Rotational levels of ¹¹B⁷⁴Ge up to J = 80

For the ⁴Σ⁻ state of ¹¹B⁷⁴Ge, with electron spin ignored, let ρ = r/(1.992 Å) > 0 be the scaled bond length and z = 1 − 1/ρ. At rotational quantum number J, in cm⁻¹,

H_J = 0.4434(−d²/dρ² + J(J + 1)/ρ²) + V, V = 229200z² − 237000z³ − 216000z⁴ − 40000z⁵ + 4200000z⁶.

The constant B = 0.4434 belongs to the reduced mass 9.5822 u. V was fitted to CCSD(T)/def2-TZVPP energies from 1.74 to 2.43 Å (rms error 3 cm⁻¹ about its unrounded minimum) and made to keep a single well outside that range; the rounded numbers define H_J.

Bound the lowest eigenvalue E(J) for J ≤ 80, and the rotational constant B₀ = 0.4434⟨1/ρ²⟩ of the J = 0 state. All claims are about this model, not about experiment.

Bounds, including the coefficients of linear ones, the range of B₀'s percentage change and any figure marked "at least", are rounded outwards (lower ones down, upper ones up). Gaps and percentages come from the printed numbers.

By Sturm's theorem V ≥ 171200(z − 0.0003)² − 0.07 for all z < 1. The right side is Kratzer's potential, 171200/ρ² − 342297.3/ρ + 171097.2. Its 1/ρ² term joins the centrifugal one, leaving a Coulomb problem at any J. With g = 171200/0.4434 = 386107.352 and n = ½ + √(g + (J + ½)²),

E(J) ≥ 171200·0.9997²·(1 − g/n²) − 0.07.

At J = 0, n = 621.875573 and E ≥ 275.0; at J = 80, n = 627.068115 and E ≥ 3092.3. The curve 170000z², also under V and with its own g = 383400.992, gives a lower bound β on the next level when n is raised by 1.

Trial functions ρ^p exp(−bρ) have rational moments. For J = 0 take p = 717.8 and b = 716, so that (1435.6 − k)⟨zᵏ⁺¹⟩ = (3.6 − 2k)⟨zᵏ⟩ + k⟨zᵏ⁻¹⟩ and ⟨z⟩ = 0.00251, ⟨z²⟩ = 0.000699855, ⟨z³⟩ = 3.30×10⁻⁶, ⟨z⁴⟩ = 1.46×10⁻⁶, ⟨z⁵⟩ = 4.74×10⁻⁹ and ⟨z⁶⟩ = 5.08×10⁻⁹. The kinetic energy is 0.4434·716²/1434.6 = 158.450 and ⟨V⟩ = 160.407 − 0.783 − 0.315 − 0.0002 + 0.021. The sum ε, rounded up below, is an upper bound, and with the variance σ² Temple's lower bound is ε − σ²/(β − ε).

J | Kratzer's bound | p | b | ε | σ² | β | Temple's bound
0 | 275.0 | 717.8 | 716 | 317.78 | 114 | 820.7 | 317.55
20 | 460.5 | 717.4 | 715 | 503.07 | 114 | 1005.4 | 502.83
40 | 996.9 | 714.05 | 710 | 1039.55 | 117 | 1539.6 | 1039.31
60 | 1877.8 | 711.85 | 705 | 1922.20 | 117 | 2416.6 | 1921.96
80 | 3092.3 | 707.7 | 697 | 3142.65 | 119 | 3625.9 | 3142.40

At J = 80 the gap between the bounds, relative to the rotational energy 2825, is 1.8% with Kratzer's curve (200 ms) and 0.0088% with Temple's (70 ms, given β). Mixing in the powers ρ^(p−2) to ρ^(p+2) gives [3142.58443, 3142.58457], or 5.0×10⁻⁶% (4 ms, given β, p and b), and with ρ^(p−4) to ρ^(p+4) the gap is 3.5×10⁻⁸% (6 ms). Those nine functions give 317.719090 ≤ E(0) ≤ 317.719091, 503.003267 ≤ E(20) ≤ 503.003268, 1039.488340 ≤ E(40) ≤ 1039.488341, 1922.133875 ≤ E(60) ≤ 1922.133876 and 3142.584545 ≤ E(80) ≤ 3142.584546.

H_J is linear in λ = J(J + 1), so E is a minimum of linear functions and concave in λ. It lies above the chord from λ = 0 to 6480, and below the line given by the J = 0 trial function, whose ⟨1/ρ²⟩ is 1432²/(1435.6·1434.6). For all 81 values of J at once,

317.719 + 0.435936λ ≤ E(J) ≤ 317.78 + 0.441487λ.

At J = 40 (λ = 1640) this reads 1032.65404 ≤ E ≤ 1041.81868. The chord loses 6.8 there, against 43 for Kratzer's curve.

B₀ is the slope at λ = 0, so it lies between the slopes of the chords on either side. The operator is just as well defined for the unphysical λ = ±¼. Thirteen functions give E ≥ 317.608712253 at λ = −¼, E ≤ 317.719090829 at 0 and E ≥ 317.829469294 at ¼, so 0.44151386 ≤ B₀ ≤ 0.44151431. Zero-point motion thus changes the rotational constant of ¹¹B⁷⁴Ge by −0.4254% to −0.4252%. Dunham's first-order estimate, with ω = 2√(0.4434·229200) and a₁ = −237000/229200 − 2, is B + 3B²(1 + a₁)/ω = 0.44151837, too high by at least 4.0×10⁻⁶.

Concavity also makes the rigid rotor E(0) + B₀λ an upper bound. Its certified excess, beside the usual centrifugal estimate (0.4434²/229200)λ², is:

J | excess | estimate
20 | [0.15164, 0.15184] | 0.151313
40 | [2.31347, 2.31422] | 2.30709
60 | [11.5259, 11.5276] | 11.4905
80 | [36.1443, 36.1473] | 36.019

At J = 80 the estimate is too low by at least 0.12.

Gaps and ratios use the printed bounds unless stated. Intermediate decimals and uncertified values are each rounded from full precision.